Five s and d bosons between the U(5) and O(6) limits: the lowest L = 2 level

In the interacting boson model of a nucleus, five bosons occupy one s and five d states. With n_d the number of d bosons, d̃_m = (−1)^m d_(−m) and T_k = [d† × d̃] coupled to rank k,
H = 40 n_d − Q·Q, Q = d†s + s†d̃,
in units of the quadrupole strength. Bound E, the lowest energy with angular momentum L = 2.

After allowing for any numerical error, bounds are rounded outwards (lower ones down, upper ones up), and gaps come from the printed numbers. In the pair matrices, diagonal elements are rounded down, and the others away from zero.

Q is a generator of O(6), and Q·Q = σ(σ + 4) − τ(τ + 3) in the labels of O(6) and O(5). So at L = 2, H = f − σ(σ + 4), with f = 40 n_d + τ(τ + 3), and E is at least the sum of the parts' minima. This L allows τ = 1, 2, 4, 5 with n_d = τ, τ + 2, …, and f is least at n_d = 1, τ = 1. With σ ≤ 5, E ≥ 44 − 45 ≥ −1.00. The two parts both conserve τ, and together are tridiagonal in n_d, since σ(σ + 4) = 5·9 − P†P with P = d̃·d̃ − s². At τ = 1 the diagonal is (11, 95, 195) and the off-diagonal −(√168, √72), with no eigenvalue below 9.03. Next, τ = 2 has none below 49.84, τ = 4 none below 143.00 and τ = 5 none below 195.00. So E ≥ 9.03, which is sharp up to rounding, as these matrices are all of H.

H is also a sum over 10 pairs, once one-body terms are shared among 4 partners. On the pair states (s², d²) of spin 0, (sd, d²) of spin 2 and d² of spin 4, the pair Hamiltonian, rounded so that its lowest eigenvalues can only fall, is [−2.5, −4.4722; −4.4722, 19.5], [6.5, 0; 0, 19.5] and 19.5, with lowest eigenvalues ≥ −3.3744, 6.5 and 19.5. So E ≥ 10·(−3.3744) ≥ −33.75. Fixing ⟨L·L⟩ = 6 gives −17.63.

Squares of one-body operators can't be negative, so they can be subtracted from H first, as can any multiple of L·L − 6, which vanishes in this sector. The best choice, rounded, is O₁†·O₁ + 1.84 (L·L − 6), with O₁ = −0.2 d†s + 2 s†d̃. The pair matrices become [−1.496, −2.6833; −2.6833, 35.164], [−0.246, 0; 0, 24.124] and −1.636, with lowest eigenvalues ≥ −1.6914, −0.246 and −1.636. So E ≥ 10·(−1.6914) ≥ −16.92. Unrounded, the bound is −16.84. Reoptimized, it falls to −17.63 without the squares of rank 2, while any other one kind can be left out to these digits.

The lowest L = 2 states of the three symmetry limits, and diagonalization (25 states), give upper bounds. The relaxations' moments are uncertified.
source | bound on E | ⟨n_d⟩ | ⟨n_d²⟩ | ⟨Q·Q⟩
U(5) vibrator | ≤ 11.01 | 1.00 | 1.00 | 29.00
O(6) γ-soft rotor | ≤ 39.01 | 2.00 | 5.20 | 41.00
SU(3) rotor | ≤ 88.80 | 3.07 | 10.69 | 34.16
diagonalization | ≤ 9.04 | 1.05 | 1.18 | 32.76
with squares (30 ms) | ≥ −16.84 | 0.31 | 1.54 | 29.14
pairs and L·L (20 ms) | ≥ −17.63 | 0.37 | 1.87 | 32.56
So 9.03 ≤ E ≤ 9.04, with the lower bound from the tridiagonal matrices. Relative to the quadrupole energy 32.76, the gaps are 31% for the separate Casimirs, 81% for pairs with ⟨L·L⟩ fixed and 79% with squares. Those last two fix only the mean of L·L, and mixing 3/55 of the true L = 10 level into the L = 0 one meets that at the energy (3/55)·195.00 + (52/55)·(−27.57) ≈ −15.43, which no positivity condition could exclude.

Two lower bounds and the upper bound, for even L up to 8:
L | tridiagonal | with squares | E ≤
0 | −27.58 | −27.59 | −27.57
2 | 9.03 | −16.84 | 9.04
4 | 49.84 | 10.99 | 49.85
6 | 94.56 | 55.97 | 94.57
8 | 143.00 | 117.31 | 143.01
E(2) − E(0) lies between 36.60 and 36.62, and the ratio [E(4) − E(0)]/[E(2) − E(0)] between 2.11 and 2.12, which excludes a harmonic vibrator's 2 and a rigid rotor's 10/3.